Three-spin clusters in a Heisenberg magnet on a graph of seven sites and eleven bonds

Site i has spin sᵢ and spin vector Sᵢ (ħ = 1). Enclose the lowest eigenvalue E₀ of
  (a) H = S₁·S₂ + S₁·S₃ + 6S₂·S₃ + 6S₂·S₄ + 6S₂·S₅ + 6S₃·S₄ + 6S₃·S₅ + 6S₄·S₅ + 4S₄·S₆ + 4S₅·S₆ + 6S₆·S₇, with all spins 1/2
  (b) H = S₁·S₂ + S₁·S₃ + 2S₂·S₃ + S₂·S₄ + 2S₂·S₅ + 2S₃·S₄ + S₃·S₅ + 6S₄·S₅ + S₄·S₆ + S₅·S₆ + 2S₆·S₇, with all spins 1/2
  (c) H = 2S₁·S₂ + 2S₁·S₃ + 2S₂·S₃ + S₂·S₄ + S₂·S₅ + S₃·S₄ + S₃·S₅ + 3S₄·S₅ + 2S₄·S₆ + 2S₅·S₆ + 3S₆·S₇, with all spins 1/2

Bounds are rounded outwards (lower ones down, upper ones up). Percentages come from the rounded numbers as printed.

(a) Giving each term its own lowest eigenvalue, E₀ ≥ −39. On the doublets of three spins ½, the swaps 2Sᵢ·Sⱼ + ½ act as reflections in mirrors 60° apart. So a cluster with couplings u, v, w has the levels −(u + v + w)/4 ± R/2, with R² = u² + v² + w² − uv − uw − vw, and a quartet at (u + v + w)/4. Split H into these parts:
  S₁·S₂ + S₁·S₃ has R² = 1 + 1 − 1 = 1, minimum −1
  (11/4)S₂·S₃ + (11/4)S₂·S₄ + (11/4)S₃·S₄ has R² = 121/16 + 121/16 + 121/16 − 121/16 − 121/16 − 121/16 = 0, minimum −33/16
  (13/4)S₂·S₃ + (13/4)S₂·S₅ + (13/4)S₃·S₅ has R² = 169/16 + 169/16 + 169/16 − 169/16 − 169/16 − 169/16 = 0, minimum −39/16
  (11/4)S₂·S₄ + (11/4)S₂·S₅ + (11/4)S₄·S₅ has R² = 0, minimum −33/16
  (1/2)S₂·S₄ + (1/2)S₄·S₆ has R² = 1/4 + 1/4 − 1/4 = 1/4, minimum −1/2
  (11/4)S₃·S₄ + (11/4)S₃·S₅ + (11/4)S₄·S₅ has R² = 0, minimum −33/16
  (1/2)S₃·S₄ + (1/2)S₄·S₆ has R² = 1/4, minimum −1/2
  (1/2)S₄·S₅ + (1/2)S₄·S₆ + (1/2)S₅·S₆ has R² = 1/4 + 1/4 + 1/4 − 1/4 − 1/4 − 1/4 = 0, minimum −3/8
  (5/2)S₄·S₆ + (5/2)S₆·S₇ has R² = 25/4 + 25/4 − 25/4 = 25/4, minimum −5/2
  (7/2)S₅·S₆ + (7/2)S₆·S₇ has R² = 49/4 + 49/4 − 49/4 = 49/4, minimum −7/2
The shared terms add up: 11/4 + 13/4 = 6 for S₂·S₃; 11/4 + 11/4 + 1/2 = 6 for S₂·S₄, S₃·S₄, S₄·S₅; 13/4 + 11/4 = 6 for S₂·S₅, S₃·S₅; 1/2 + 1/2 + 1/2 + 5/2 = 4 for S₄·S₆; 1/2 + 7/2 = 4 for S₅·S₆; 5/2 + 7/2 = 6 for S₆·S₇. So E₀ ≥ −17.

For an upper bound, take 4a − b − c, where a = (2,4)(3,5)(6,7), b = (2,5)(3,7)(4,6), c = (2,7)(3,4)(5,6) are products of singlets (↑↓ − ↓↑)/√2, with the free spin up. Between two of them, Sᵢ·Sⱼ is −3/4 or 3/4 times the overlap if their bonds link i to j in an odd or even number of steps, and otherwise 0. So
  ⟨a|H|a⟩ = (3/4)(−6 − 6 − 6) = −27/2
  ⟨a|b⟩ = −1/4, ⟨a|H|b⟩ = (−3/16)(6 − 6 − 6 − 6 − 6 + 6 − 4 − 4 − 6) = 39/8
  ⟨a|c⟩ = −1/4, ⟨a|H|c⟩ = (−3/16)(6 − 6 − 6 − 6 − 6 + 6 − 4 − 4 − 6) = 39/8
  ⟨b|H|b⟩ = (3/4)(−6 − 4) = −15/2
  ⟨b|c⟩ = 1/4, ⟨b|H|c⟩ = (3/16)(6 − 6 − 6 − 6 − 6 + 6 − 4 − 4 − 6) = −39/8
  ⟨c|H|c⟩ = (3/4)(−6 − 4) = −15/2
and ⟨H⟩ = [16·(−27/2) − 8·(39/8) − 8·(39/8) − 15/2 + 2·(−39/8) − 15/2]/[16 − 8·(−1/4) − 8·(−1/4) + 1 + 2·(1/4) + 1] = −85/6 ≤ −14.1666.

Hence −17 ≤ E₀ ≤ −14.1666, a gap of 20% of the trial energy's depth below the spectrum's mean (at 0). Numerically (uncertified) E₀ ≈ −14.3499, so the lower bound has 94% of the slack.

(b) Term by term, E₀ ≥ −15. Split H into these parts:
  2S₆·S₇ ≥ −3/2
  S₁·S₂ + S₁·S₃ + S₂·S₃ has R² = 1 + 1 + 1 − 1 − 1 − 1 = 0, minimum −3/4
  S₂·S₃ + S₂·S₅ + S₃·S₅ has R² = 0, minimum −3/4
  S₂·S₄ + S₂·S₅ + S₄·S₅ has R² = 0, minimum −3/4
  2S₃·S₄ + 4S₄·S₅ has R² = 4 + 16 − 8 = 12, minimum −3/2 − √3
  S₄·S₅ + S₄·S₆ + S₅·S₆ has R² = 0, minimum −3/4
Here 1 + 1 = 2 for S₂·S₃, S₂·S₅; 1 + 4 + 1 = 6 for S₄·S₅. So E₀ ≥ −6 − √3 ≥ −7.7321.

For an upper bound, take 4a − b, where a = (2,3)(4,5)(6,7), b = (2,5)(3,4)(6,7). So
  ⟨a|H|a⟩ = (3/4)(−2 − 6 − 2) = −15/2
  ⟨a|b⟩ = −1/2, ⟨a|H|b⟩ = (−3/8)(−2 + 1 − 2 − 2 + 1 − 6 − 2) = 9/2
  ⟨b|H|b⟩ = (3/4)(−2 − 2 − 2) = −9/2
and ⟨H⟩ = [16·(−15/2) − 8·(9/2) − 9/2]/[16 − 8·(−1/2) + 1] = −107/14 ≤ −7.6428.

Hence −7.7321 ≤ E₀ ≤ −7.6428, a gap of 1.2% of the trial energy's depth below the spectrum's mean (at 0). Numerically E₀ ≈ −7.6499, so the lower bound has 92% of the slack.

(c) Term by term, E₀ ≥ −15. Split H into these parts:
  2S₁·S₂ + 2S₁·S₃ + 2S₂·S₃ has R² = 4 + 4 + 4 − 4 − 4 − 4 = 0, minimum −3/2
  S₂·S₄ + S₂·S₅ + S₄·S₅ has R² = 0, minimum −3/4
  S₃·S₄ + S₃·S₅ + S₄·S₅ has R² = 0, minimum −3/4
  S₄·S₅ + S₄·S₆ + S₅·S₆ has R² = 0, minimum −3/4
  S₄·S₆ + (3/2)S₆·S₇ has R² = 1 + 9/4 − 3/2 = 7/4, minimum −5/8 − √7/4
  S₅·S₆ + (3/2)S₆·S₇ has R² = 7/4, minimum −5/8 − √7/4
Here 1 + 1 + 1 = 3 for S₄·S₅; 1 + 1 = 2 for S₄·S₆, S₅·S₆; 3/2 + 3/2 = 3 for S₆·S₇. So E₀ ≥ −5 − √7/2 ≥ −6.3229.

For an upper bound, take the state with
  the singlets S₂·S₃ = S₄·S₅ = S₆·S₇ = −3/4
  S₁ᶻ = 1/2
A bond between separate factors of the state gives ⟨Sᵢᶻ⟩⟨Sⱼᶻ⟩. This gives ⟨H⟩ = 2·(−3/4) + 3·(−3/4) + 3·(−3/4) = −6.

Hence −6.3229 ≤ E₀ ≤ −6, a gap of 5.4% of the trial energy's depth below the spectrum's mean (at 0). Numerically E₀ ≈ −6.0000, so the lower bound has all of the slack.